Two bosons and an impurity in a one-dimensional trap

Two identical bosons A of mass 1 and an atom B of mass 4 move on a continuous line, each in a harmonic trap with ħ = ω = 1. Pairs repel by gδ(x − x′), with g(AA) = 3 and g(AB) = 3. E is the second level of even parity of the internal motion, without the centre of mass's ½.

Bounds are rounded outwards (lower ones down, upper ones up). Gaps come from the printed numbers.

In mass-scaled coordinates this is a plane oscillator, where a pair of reduced mass μ makes a δ line of strength γ = g√μ: 3√(1/2) = 2.1213 for AA and 3√(4/5) = 2.6833 for AB. Each ordering fills a wedge of angle φ, with cos²φ = (1/2) × (4/5)/1² = 2/5 (50.768°) for AAB and cos²φ = (4/5) × (4/5)/4² = 1/25 (78.463°) for ABA. Free levels are 1, 3, 3, 5, 5, 5, 7, 7, …, and hard cores on all three pairs give 1 + 180°/50.768° in AAB, so 3 ≤ E ≤ 4.546.

In the free states with (2, 0) and (0, 2) quanta along and across AA, √π V = 2.1213 × [[1, 0], [0, 1/2]] + 2 × 2.6833 × [[17/50, 9/25], [9/25, 11/25]] ≈ [[3.946, 1.932], [1.932, 3.422]], with eigenvalues 1.734 and 5.634, so first order estimates 3 + 1.734/√π = 3.978.

Weinstein weakens each line by letting it act on only n Hermite modes. With G their free resolvent, each negative eigenvalue of 1/γ + G(ε) is a level lifted above ε. Take ε = 3.17 and the mode exp(−x²/2), which leaves 2.67 for the motion across. On one line G = Γ(−1.085)/2Γ(−0.585) = −1.5690. Between lines √π G = Σⱼ C(2j, j) 4⁻ʲ cos²ʲφ/(2j + 1 − ε):
AA and AB: −1/2.17 − (1/5)/0.17 + (3/50)/1.83 + (1/50)/3.83 + (7/1000)/5.83 + …, so the whole series gives G = −0.9014
AB and the other AB: −1/2.17 − (1/50)/0.17 + (3/5000)/1.83 + 2.00×10⁻⁵/3.83 + 7.00×10⁻⁷/5.83 + …, so G = −0.3262.
On AA and the normalized sum of the AB modes (whose coupling to AA gains √2), 1/γ + G = [[0.4714 − 1.5690, −1.2748], [−1.2748, 0.3727 − 1.5690 − 0.3262]], with eigenvalues −2.60 and −0.018. Of three free levels under 3.17, one can stay, so E ≥ 3.17. At 3.22, [[−0.710, −1.052], [−1.052, −1.114]] lifts one of three, too few.

Rayleigh–Ritz with polynomials in each wedge's polar coordinates gives upper bounds. Gaps are relative to the shift from 3, about 0.587.
n | trial functions | lower | upper | gap | time
1 | 6 | 3.17 | 4.47 | 221% | 80 ms
2 | 15 | 3.584 | 3.611 | 4.6% | 90 ms
4 | 45 | 3.58647 | 3.58697 | 0.085% | 0.11 s
8 | 91 | 3.58682 | 3.58696 | 0.024% | 0.14 s
16 | 191 | 3.586916 | 3.586959 | 0.0073% | 0.25 s
32 | 305 | 3.586944 | 3.586959 | 0.0026% | 0.61 s
So 3.586944 ≤ E ≤ 3.586959. Eight modes give 3.076 without AA (whose trial ⟨V⟩ is 0.381) and 3.454 without AB (whose trial ⟨V⟩ is 0.042).

The same methods enclose the other low levels of this symmetry.
level | free | bounds (lower at n = 8) | all cores hard
lowest | 1 | [2.7317, 2.7332] | 1 + 180°/78.463° ≈ 3.294 in ABA
third | 3 | [4.6036, 4.6082] | 3 + 180°/78.463° ≈ 5.294 in ABA
fourth | 5 | [5.52033, 5.52068] | 3 + 180°/50.768° ≈ 6.546 in AAB
fifth | 5 | [6.448825, 6.448925] | 5 + 180°/78.463° ≈ 7.294 in ABA
sixth | 5 | [6.4988, 6.5086] | 1 + 540°/78.463° ≈ 7.882 in ABA

Scaling all couplings:
g(AA), g(AB) | lower at n = 16 | upper
0.3, 0.3 | 3.0893998 | 3.0894001
1.5, 1.5 | 3.348159 | 3.348173
6, 6 | 3.908459 | 3.908494
30, 30 | 4.3927977 | 4.3927982